The best shape of cluster for the Hubbard model on the square bilayer at n = 1/4

Spin-½ electrons move on an infinite two-dimensional lattice with sites A and B in each cell. Each cell's bonds, with the far end's cell offset in brackets, are of two types:
  α: A–A(1,0), B–B(1,0), A–A(0,1), B–B(0,1), with t = 1
  β (between the layers): A–B, with t = 0.5
Each site has five bonds.

  H = −Σ_bonds t T_ij + Σ_sites U d_i,

with T_ij = Σ_σ (c†_iσ c_jσ + h.c.), n_i = n_i↑ + n_i↓ and d_i = n_i↑ n_i↓. Here U = 4. There are n = 1/4 electrons per site, or 1/2 per cell, and e is the ground-state energy per site.

Which of these clusters of five sites gives the highest lower bound on e? Sites are named by position, so B10 is site B of cell (1,0).
  (a) A00 B00 A01 A11 B11
  (b) A00 B00 A01 A11 A12
  (c) A01 B01 A02 A10 A11
  (d) A01 B01 A10 A11 A12
  (e) A00 A01 B01 A02 A11
  (f) A00 A01 B01 A02 B11
  (g) A00 B00 A01 B10 A11
  (h) A00 B00 A01 B01 A10
  (i) A00 B00 A01 A10 A11

Bounds are rounded outwards (lower ones down, upper ones up), and a tiny safety margin can shift even round values. Gaps come from the printed numbers.

Averaging a ground state over the lattice's symmetries keeps its energy and gives equivalent terms equal means. All sites are equivalent. So if a cluster operator h has the same total coefficient, for each type of term, as one cell of H − μ Σ n_i, then 2e − 0.5μ = ⟨h⟩, which is at least the lowest level λ of h over all sectors of particle number and Sᶻ. Each bound has its own best μ, and a cluster's means refer to a mixture of the lowest states of h with the right density. A cell has four α bonds and one β bond, so with the sites numbered as listed, equal weights are:
cluster | bonds | shape | weight of a bond (α, β) | of a site
(a) | α 13 34, β 12 45 | path | 2, 1/2 | 2/5
(b) | α 13 34 45, β 12 | path | 4/3, 1 | 2/5
(c) | α 13 15 45, β 12 | tree | 4/3, 1 | 2/5
(d) | α 14 34 45, β 12 | tree | 4/3, 1 | 2/5
(e) | α 12 24 25, β 23 | star | 4/3, 1 | 2/5
(f) | α 12 24 35, β 23 | tree | 4/3, 1 | 2/5
(g) | α 13 24 35, β 12 | path | 4/3, 1 | 2/5
(h) | α 13 15 24, β 12 34 | 4-ring, one dangling site | 4/3, 1/2 | 2/5
(i) | α 13 14 35 45, β 12 | 4-ring, one dangling site | 1, 1 | 2/5

Upper bounds come from trial states. Uncorrelated sites, filled at random so as to minimize just the on-site terms, have energy 0. A Hartree–Fock state with no appreciable local spins and about equal densities on all sites gives e ≤ −0.7781. Separate strips holding 4/5 of the bonds, in matrix-product states of bond dimension 50, give e ≤ −0.6830. A gap is the distance from a lower bound to −0.7781, relative to the energy 0.7781 gained over the uncorrelated sites.

Each bound is at its best μ. N lists the particle numbers in one optimal mixture, with uncertified probabilities.
cluster | equal weights | optimized weights | gap | N | seconds
(a) | −1.7094 | −1.1049 | 42% | 1 (0.75), 2 (0.25) | 0.1
(b) | −1.3125 | −1.0992 | 41% | 1 (0.75), 2 (0.25) | 0.1
(c) | −1.3280 | −1.0979 | 41% | 1 (0.75), 2 (0.25) | 0.1
(d) | −1.4006 | −1.0979 | 41% | 1 (0.75), 2 (0.25) | 0.1
(e) | −1.4219 | −1.0968 | 41% | 1 (0.75), 2 (0.25) | 0.1
(f) | −1.2069 | −1.1015 | 42% | 1 (0.75), 2 (0.25) | 0.1
(g) | −1.1766 | −1.1023 | 42% | 1 (0.75), 2 (0.25) | <0.1
(h) | −1.1818 | −1.1011 | 42% | 1 (0.75), 2 (0.25) | 0.1
(i) | −1.2319 | −1.0971 | 41% | 1 (0.75), 2 (0.25) | 0.1

Cluster (e) is best after optimization, while with equal weights (g) is best. More bonds do not settle it: (h) has 5, against 4 in (e). Reweighting helps (a) most, by 0.6045.

The weights of (a), at μ = −4.06, round to
  h = −4(T_13 + T_34)/2 − 0.5(T_12 + T_45)/2 + 4.05(d_1 + d_4)/2 + 1.53(d_2 + d_5)/2 + 2.42 d_3 + 4.08(n_1 + n_4)/2 + 0.25(n_2 + n_5)/2 + 3.79 n_3.
With 0, 1, 2, … electrons the lowest levels are about 0.00, −0.180, −0.179, 0.01, 0.58, 1.47, 2.45, 5.20, 8.94, 16.07, 24.24. The proved minimum gives e ≥ [−0.1801 − 4.06 × 0.5]/2 ≥ −1.1051. A separate certificate, not shown, has less rounded coefficients, and its own minimum over all particle numbers gives −1.1049.

For (e), at μ = −3.92, h is the sum over rows of the coefficient times the average of the operators.
operators | equal share | mean at equal shares (uncertified) | optimized coefficient, rounded
d_i, total 8:
  d_1, d_4, d_5 | 3/5 | 0.004 | 3.27
  d_2 | 1/5 | 0.04 | 3.93
  d_3 | 1/5 | 0.0001 | 0.8
n_i, total 7.84:
  n_1, n_4, n_5 | 3/5 | 0.21 | 3.38
  n_2 | 1/5 | 0.60 | 4.13
  n_3 | 1/5 | 0.03 | 0.33
The terms that leave no choice add −4(T_12 + T_24 + T_25)/3 − 0.5 T_23.
The levels are about 0.00, −0.234, −0.233, 0.30, 1.43, 2.77, 4.30, 6.44, 8.59, 14.79, 23.68. The proved minimum gives e ≥ [−0.2338 − 3.92 × 0.5]/2 = −1.0969. A separate certificate with less rounded coefficients gives −1.0968. Equal weights let ⟨n_2⟩ exceed ⟨n_3⟩ by 0.57, and the optimum brings both to about 0.25.

The gap 0.3187 of (e) splits among the terms of H by the difference of their uncertified means:
term | coefficient per site | mean in the bound | in the best trial state | part of the gap
T_ij on α bonds | −2 | 0.4975 | 0.3958 | 0.2034
T_ij on β bonds | −0.25 | 0.4846 | 0.1964 | 0.0721
d_i | 4 | 0.0048 | 0.0156 | 0.0432

Two shapes can share H, each adding its own λ. Pairing (e) with (a), (b), (c), (d), (f), (g), (h) or (i) gains nothing at this precision.

Result: −1.0968 ≤ e ≤ −0.7781, a gap of 41%. The lower bound comes from the separate certificate for cluster (e).

With U set to zero, the optimized bounds become (a) −1.1251, (b) −1.1251, (c) −1.1251, (d) −1.1251, (e) −1.1251, (f) −1.1251, (g) −1.1251, (h) −1.1251 and (i) −1.1251, so now (a), (b), (c), (d), (e), (f), (g), (h) and (i) tie for best.